Rydberg blockade on a 14-site patch of the maple-leaf lattice, at detuning Δ = −1

14 atoms sit on a triangular grid of spacing 1 (dots are empty):
   1   .   2   .
 3   4   5   6
   .   .   7   8
 9  10  11  12
  13   .  14   .
A radius of 1.3 blockades 21 pairs: 1–3, 1–4, 2–5, 2–6, 3–4, 4–5, 5–6, 5–7, 6–7, 6–8, 7–8, 7–11, 7–12, 8–12, 9–10, 9–13, 10–11, 10–13, 11–12, 11–14, 12–14. No such pair may be doubly excited. In units of half the Rabi frequency, H = −Σ σˣᵢ − Δk on the allowed configurations, where k counts excited atoms and Δ = −1. Bound the lowest energy E₀.

Bounds, including those on Hψ/ψ, ⟨k⟩ and the cliques' levels, are rounded outwards (lower ones down, upper ones up). Widths come from the printed bounds.

Keeping the blockade only inside the cliques {1,3,4}, {2,5,6}, {7,8,12}, {9,10,13}, {11,14} enlarges the space, which can only lower the energy. Each clique is then a superatom whose drive grows as √size, with lowest level −(−1 + √(1 + 4×3))/2 > −1.303 and −(−1 + √(1 + 4×2))/2 = −1, so E₀ ≥ −4×1.303 − 1 = −6.212.

Off-diagonal elements are ≤ 0, so E₀ ≥ min Hψ/ψ for any ψ > 0 (Barta). The N(k) configurations with k excitations leave at most F(k) atoms free to be excited. Take ψ = 0.45ᵏ. Then Hψ/ψ (last column) is lowest for an excited set that leaves the most free:
k | N | such a set | its free atoms | F | −k/0.45 + k − 0.45F ≥
0 | 1 | {} | {1…14} | 14 | −6.3
1 | 14 | {1} | {2,5…14} | 11 | −6.18
2 | 70 | {1,2} | {7…14} | 8 | −6.05
3 | 153 | {2,7,14} | {1,3,4,9,10,13} | 6 | −6.37
4 | 138 | {1,2,7,14} | {9,10,13} | 3 | −6.24
5 | 34 | {1,2,7,9,14} | {} | 0 | −6.12
So this ψ gives E₀ ≥ −6.37. From above, ψ = 0.4ᵏ weights the rows by N×0.16ᵏ ≈ 1, 2.24, 1.79, 0.627, 0.0904, 0.00357. The unrounded weights give ⟨k⟩ ≥ 1.405, so E₀ ≤ −(−1 + 2/0.4)⟨k⟩ ≤ −5.62.

Now let ψ be any function of k. Barta gives E₀ ≥ −6.19 if every ratio r(k) = ψ(k+1)/ψ(k) has F(k)r(k) ≤ 6.19 + k − k/r(k−1). Rounding each down:
  r(0) = 6.19/14 → 0.442
  r(1) = (6.19 + 1 − 1/0.442)/11 → 0.447
  r(2) = (6.19 + 2 − 2/0.447)/8 → 0.464
  r(3) = (6.19 + 3 − 3/0.464)/6 → 0.454
  r(4) = (6.19 + 4 − 4/0.454)/3 → 0.459
and finally 6.19 + 5 − 5/0.459 ≈ 0.30 ≥ 0. This is a tridiagonal eigenproblem with squared off-diagonals (k+1)F(k) = 14, 22, 24, 24, 15. Rayleigh's upper bound replaces F(k) by its mean (k+1)N(k+1)/N(k), giving 14, 2²×70/14 ≈ 20.0, 3²×153/70 ≈ 19.7, 4²×138/153 ≈ 14.4, 5²×34/138 ≈ 6.16.

Or each excited atom brings its own factor:
atoms | neighbours | factor | true occupation ≈
1, 3, 9, 13 | 1: {3,4} | 0.43 | 0.13
2, 14 | 2: {5,6} | 0.46 | 0.16
4, 10 | 4: {1,3,5} | 0.43 | 0.09
8 | 8: {6,7,12} | 0.46 | 0.13
5, 11 | 5: {2,4,6,7} | 0.46 | 0.08
6, 12 | 6: {2,5,7,8} | 0.36 | 0.07
7 | 7: {5,6,8,11,12} | 0.46 | 0.07
Of the 410 configurations, none is worse than the first of these three:
  {4,6,10,12} excited, none free: 4 − 2/0.43 − 2/0.36 ≥ −6.207
  {4,6,9,12} excited, none free: 4 − 2/0.43 − 2/0.36 ≥ −6.207
  {1,6,9,12} excited, none free: 4 − 2/0.43 − 2/0.36 ≥ −6.207
So E₀ ≥ −6.207, against −6.37 with one factor.

Barta's and Rayleigh's bounds, each optimized separately, with parameters counted after symmetry and widths relative to the 5.6757 that driving provably gains:
  ψ(k), from the two tridiagonal eigenvalues (5 parameters): [−6.1830, −5.6278], 9.8%
  a factor per excited atom (7 parameters): [−6.1034, −5.6703], 7.6%
  × a function of k (11 parameters): [−5.9758, −5.6712], 5.4%
  × a factor per free atom (16 parameters): [−5.7049, −5.6756], 0.52%
  × pair factors at distance 2 in the blockade graph (23 parameters): [−5.6908, −5.6756], 0.27%
  eigenvector (all 410 configurations): [−5.6758, −5.6757]

Elsewhere ψ(k) gives [−3.02, −2.91] at Δ = −4, [−8.37, −7.40] at Δ = 0, [−14.91, −13.18] at Δ = 2 and [−100.75, −100.30] at Δ = 20. For large Δ the ends approach −5Δ − 15/Δ and −5Δ − 6.16/Δ.